Matching powers in a factorization for a sextic potential in two dimensions

(a) A particle in two dimensions has H = −∇² + V with V = 4r⁶ + 6r⁵ + 33r⁴/4 + 5r³ − 23r²/4 − 9r/2 (ħ²/2m = 1). E₀ is its lowest energy. Choose the factorization so as to cancel as much of V as possible. Does it give E₀ exactly?
(b) A particle in two dimensions has H = −∇² + V with V = 4r⁶ + 6r⁵ + 33r⁴/4 + 5r³ − 55r²/4 − 21r/2 (ħ²/2m = 1). E₀ is its lowest energy with angular momentum ℓ = 2. The rest is as in (a).

Bounds are rounded outwards (lower ones down, upper ones up). Gaps and percentages come from the rounded numbers as printed.

(a) The ground state has no node, so work among radial states. Here ∇²ψ = ψ″ + ψ′/r, with weight r.

For real W(r), integrating ‖ψ′ + Wψ‖² by parts gives H = A†A + U, with A = d/dr + W and U = V + div W − W², where div W = W′ + W/r (it is enough to treat ψ that vanish near r = 0). As A†A ≥ 0, E₀ ≥ inf U, and a number lies under U if the difference can be written with no negative term. Take W = ar³ + br² + kr, and cancel the coefficients in U of
  r⁶: 4 − a² = 0, take a = 2
  r⁵: 6 − 2ab = 6 − 4b = 0, so b = 3/2
  r⁴: −2ak − b² + 33/4 = 6 − 4k = 0, so k = 3/2

With W = 2r³ + 3r²/2 + 3r/2,
  div W = 8r² + 9r/2 + 3 and W² = 4r⁶ + 6r⁵ + 33r⁴/4 + 9r³/2 + 9r²/4
  U = r³/2 + 3
  U − 3 = r³/2 ≥ 0
so E₀ ≥ 3, though not with equality, as U isn't constant.

Upper bound. The mean energy of any trial state is at least E₀. The state ψ = e^(−a²r²/2) has ⟨rⁿ⁺²⟩/⟨rⁿ⟩ = (n + 2)/(2a²) and ⟨r⟩ = √π/(2a), and kinetic energy a². So ⟨H⟩ = a² + 24/a⁶ + 45√π/(4a⁵) + 33/(2a⁴) + 15√π/(4a³) − 23/(4a²) − 9√π/(4a), which has a minimum near a = 1.97, and a = 2 gives E₀ ≤ 4 + 3/8 + 45√π/128 + 33/32 + 15√π/32 − 23/16 − 9√π/8 < 3.43.

So 3.00 ≤ E₀ ≤ 3.43, a gap of 8.0% of the zero-point energy (5.39). Numerically (uncertified) E₀ ≈ 3.095. On the same scale the lower bound misses it by 1.8%, and the upper by 6.2%.

(b) Writing ψ = r²e^(2iθ)f(r) makes f a radial function in 6 dimensions, with ∇²f = f″ + 5f′/r and weight r⁵.

For real W(r), integrating ‖f′ + Wf‖² by parts gives H = A†A + U, with A = d/dr + W and U = V + div W − W², where div W = W′ + 5W/r (it is enough to treat f that vanish near r = 0). Take W = ar³ + br² + kr, and cancel the coefficients in U of
  r⁶: 4 − a² = 0, take a = 2
  r⁵: 6 − 2ab = 6 − 4b = 0, so b = 3/2
  r⁴: −2ak − b² + 33/4 = 6 − 4k = 0, so k = 3/2

With W = 2r³ + 3r²/2 + 3r/2,
  div W = 16r² + 21r/2 + 9 and W² = 4r⁶ + 6r⁵ + 33r⁴/4 + 9r³/2 + 9r²/4
  U = r³/2 + 9
  U − 9 = r³/2 ≥ 0
so E₀ ≥ 9, though not with equality, as U isn't constant.

Upper bound. The state f = e^(−a²r²/2) has ⟨rⁿ⁺²⟩/⟨rⁿ⟩ = (n + 6)/(2a²) and ⟨r⟩ = 15√π/(16a), and kinetic energy 3a². So ⟨H⟩ = 3a² + 240/a⁶ + 2835√π/(32a⁵) + 99/a⁴ + 525√π/(32a³) − 165/(4a²) − 315√π/(32a), which has a minimum near a = 2.19, and a = 9/4 gives E₀ ≤ 243/16 + 327680/177147 + 1120√π/729 + 2816/729 + 350√π/243 − 220/27 − 35√π/8 < 10.28.

So 9.00 ≤ E₀ ≤ 10.28, a gap of 7.0% of the height above the bottom of the well (18.2). Numerically (uncertified) E₀ ≈ 9.296. On the same scale the lower bound misses it by 1.6%, and the upper by 5.4%.